The curvature of the energy in N for hard-core bosons on a graph of six sites and eight bonds

The bonds ⟨ij⟩ are 1–2, 2–3, 2–4, 2–5, 2–6, 3–6, 4–6, 5–6. N bosons, at most one to a site, have H = Σ [V nᵢnⱼ − t(bᵢ†bⱼ + bⱼ†bᵢ)]. With E(N) the lowest eigenvalue, is G = E(N + 1) + E(N − 1) − 2E(N) positive?
  (a) N = 4; t = 2 on 1–2, 3–6, 4–6, 5–6 and 1 elsewhere; V = −1 on 1–2, −2 on 3–6, 4–6, 5–6 and 3 elsewhere
  (b) N = 4; t = 1; V = 4

Bounds are rounded outwards (lower ones down, upper ones up). Percentages come from the rounded numbers as printed.

(a) Take N = 3. No off-diagonal element is positive, so by Perron–Frobenius some ground state is nonnegative and has every symmetry. Up to the site permutations (3 4 5) and (3 4), the amplitudes (with their weights) are ψ₁ on 111000 (3), ψ₂ on 110001 (1), ψ₃ on 101100 (3), ψ₄ on 101001 (3), ψ₅ on 011100 (3), ψ₆ on 011001 (3), ψ₇ on 001110 (1), ψ₈ on 001101 (3). The weight w counts the configurations that share an amplitude. H is symmetric for the squared norm Σ wψ², and ⟨H⟩ = Σ wψ(Hψ)/Σ wψ². On the amplitudes, H acts as
  (Hψ)₁ = 2ψ₁ − 2ψ₂ − 2ψ₃ − ψ₄
  (Hψ)₂ = −6ψ₁ + 2ψ₂ − 3ψ₄
  (Hψ)₃ = −2ψ₁ − 4ψ₄ − 2ψ₅
  (Hψ)₄ = −ψ₁ − ψ₂ − 4ψ₃ − 2ψ₄ − 2ψ₆
  (Hψ)₅ = −2ψ₃ + 6ψ₅ − 4ψ₆ − ψ₇ − ψ₈
  (Hψ)₆ = −2ψ₄ − 4ψ₅ + 4ψ₆ − 2ψ₈
  (Hψ)₇ = −3ψ₅ − 6ψ₈
  (Hψ)₈ = −ψ₅ − 2ψ₆ − 2ψ₇ − 4ψ₈
For any positive ψ, the lowest level is a weighted average of the entry-by-entry ratios Hψ/ψ, as the overlap of ψ with that nonnegative ground state shows. So the least ratio is a lower bound (Barta), while ⟨H⟩ is an upper bound. ψ = (14, 20, 26, 33, 15, 18, 38, 38) gives Hψ = (−97, −143, −190, −240, −110, −130, −273, −279), with ratios of about −6.93, −7.15, −7.31, −7.27, −7.33, −7.22, −7.18, −7.34. The least gives E(3) ≥ −279/38 ≥ −7.3422, and ⟨H⟩ = (−4074 − 2860 − 14820 − 23760 − 4950 − 7020 − 10374 − 31806)/(588 + 400 + 2028 + 3267 + 675 + 972 + 1444 + 4332) ≤ −7.2715.

Take N = 4. The amplitudes (with their weights) are ψ₁ on 111100 (3), ψ₂ on 111001 (3), ψ₃ on 101110 (1), ψ₄ on 101101 (3), ψ₅ on 011110 (1), ψ₆ on 011101 (3), ψ₇ on 001111 (1). Now
  (Hψ)₁ = 5ψ₁ − 4ψ₂ − ψ₃ − ψ₄
  (Hψ)₂ = −4ψ₁ + 3ψ₂ − 2ψ₄
  (Hψ)₃ = −3ψ₁ − 6ψ₄ − 2ψ₅
  (Hψ)₄ = −ψ₁ − 2ψ₂ − 2ψ₃ − 4ψ₄ − 2ψ₆
  (Hψ)₅ = −2ψ₃ + 9ψ₅ − 6ψ₆ − ψ₇
  (Hψ)₆ = −2ψ₄ − 2ψ₅ + 5ψ₆ − ψ₇
  (Hψ)₇ = −ψ₅ − 3ψ₆ − 6ψ₇
ψ = (8, 9, 30, 30, 8, 8, 23) gives Hψ = (−56, −65, −220, −222, −59, −59, −170), with ratios of about −7, −7.22, −7.33, −7.4, −7.375, −7.375, −7.39. The least gives E(4) ≥ −37/5 = −7.4, and ⟨H⟩ = (−1344 − 1755 − 6600 − 19980 − 472 − 1416 − 3910)/(192 + 243 + 900 + 2700 + 64 + 192 + 529) ≤ −7.3603.

Take N = 5. The amplitudes (with their weights) are ψ₁ on 111110 (1), ψ₂ on 111101 (3), ψ₃ on 101111 (1), ψ₄ on 011111 (1). Now
  (Hψ)₁ = 8ψ₁ − 6ψ₂ − ψ₃
  (Hψ)₂ = −2ψ₁ + 4ψ₂ − ψ₃
  (Hψ)₃ = −ψ₁ − 3ψ₂ − 6ψ₃ − 2ψ₄
  (Hψ)₄ = −2ψ₃ + 6ψ₄
ψ = (3, 3, 25, 4) gives Hψ = (−19, −19, −170, −26), with ratios of about −6.33, −6.33, −6.8, −6.5. The least gives E(5) ≥ −34/5 = −6.8, and ⟨H⟩ = (−57 − 171 − 4250 − 104)/(9 + 27 + 625 + 16) = −4582/677 ≤ −6.7680.

Hence G ≥ −6.8 − 7.3422 − 2·(−7.3603) = 0.5784 and G ≤ −6.768 − 7.2715 − 2·(−7.4) = 0.7605, a range of 27% of the uncertified numerical value 0.680. So G > 0, and at any chemical potential μ strictly between −0.0181 and 0.5603, E − μN is lower at N = 4 than at 3 or 5.

(b) Take N = 3. Up to the site permutations (3 4 5) and (3 4), the amplitudes (with their weights) are ψ₁ on 111000 (3), ψ₂ on 110001 (1), ψ₃ on 101100 (3), ψ₄ on 101001 (3), ψ₅ on 011100 (3), ψ₆ on 011001 (3), ψ₇ on 001110 (1), ψ₈ on 001101 (3). Now
  (Hψ)₁ = 8ψ₁ − ψ₂ − 2ψ₃ − ψ₄
  (Hψ)₂ = −3ψ₁ + 8ψ₂ − 3ψ₄
  (Hψ)₃ = −2ψ₁ − 2ψ₄ − ψ₅
  (Hψ)₄ = −ψ₁ − ψ₂ − 2ψ₃ + 4ψ₄ − ψ₆
  (Hψ)₅ = −ψ₃ + 8ψ₅ − 2ψ₆ − ψ₇ − ψ₈
  (Hψ)₆ = −ψ₄ − 2ψ₅ + 12ψ₆ − 2ψ₈
  (Hψ)₇ = −3ψ₅ − 3ψ₈
  (Hψ)₈ = −ψ₅ − 2ψ₆ − ψ₇ + 8ψ₈
ψ = (9, 8, 32, 15, 6, 3, 16, 3) gives Hψ = (−15, −8, −54, −24, −9, 3, −27, −4), with ratios of about −1.67, −1, −1.69, −1.6, −1.5, 1, −1.69, −1.33. The least gives E(3) ≥ −27/16 = −1.6875, and ⟨H⟩ = (−405 − 64 − 5184 − 1080 − 162 + 27 − 432 − 36)/(243 + 64 + 3072 + 675 + 108 + 27 + 256 + 27) = −917/559 ≤ −1.6404.

Take N = 4. The amplitudes (with their weights) are ψ₁ on 111100 (3), ψ₂ on 111001 (3), ψ₃ on 101110 (1), ψ₄ on 101101 (3), ψ₅ on 011110 (1), ψ₆ on 011101 (3), ψ₇ on 001111 (1). Now
  (Hψ)₁ = 12ψ₁ − 2ψ₂ − ψ₃ − ψ₄
  (Hψ)₂ = −2ψ₁ + 16ψ₂ − 2ψ₄
  (Hψ)₃ = −3ψ₁ − 3ψ₄ − ψ₅
  (Hψ)₄ = −ψ₁ − 2ψ₂ − ψ₃ + 8ψ₄ − ψ₆
  (Hψ)₅ = −ψ₃ + 12ψ₅ − 3ψ₆ − ψ₇
  (Hψ)₆ = −ψ₄ − ψ₅ + 20ψ₆ − ψ₇
  (Hψ)₇ = −ψ₅ − 3ψ₆ + 12ψ₇
ψ = (3, 1, 29, 4, 3, 1, 1) gives Hψ = (1, 2, −24, −3, 3, 12, 6), with ratios of about 0.33, 2, −0.83, −0.75, 1, 12, 6. The least gives E(4) ≥ −24/29 ≥ −0.8276, and ⟨H⟩ = (9 + 6 − 696 − 36 + 9 + 36 + 6)/(27 + 3 + 841 + 48 + 9 + 3 + 1) = −333/466 ≤ −0.7145.

Take N = 5. The amplitudes (with their weights) are ψ₁ on 111110 (1), ψ₂ on 111101 (3), ψ₃ on 101111 (1), ψ₄ on 011111 (1). Now
  (Hψ)₁ = 16ψ₁ − 3ψ₂ − ψ₃
  (Hψ)₂ = −ψ₁ + 24ψ₂ − ψ₃
  (Hψ)₃ = −ψ₁ − 3ψ₂ + 12ψ₃ − ψ₄
  (Hψ)₄ = −ψ₃ + 28ψ₄
ψ = (11, 4, 39, 3) gives Hψ = (125, 46, 442, 45), with ratios of about 11.36, 11.5, 11.33, 15. The least gives E(5) ≥ 34/3 ≥ 11.3333, and ⟨H⟩ = (1375 + 552 + 17238 + 135)/(121 + 48 + 1521 + 9) ≤ 11.3597.

Hence G ≥ 11.3333 − 1.6875 − 2·(−0.7145) = 11.0748 and G ≤ 11.3597 − 1.6404 − 2·(−0.8276) = 11.3745, a range of 2.7% of the numerical value 11.224. So G > 0, and at any chemical potential μ strictly between 0.973 and 12.0478, E − μN is lower at N = 4 than at 3 or 5.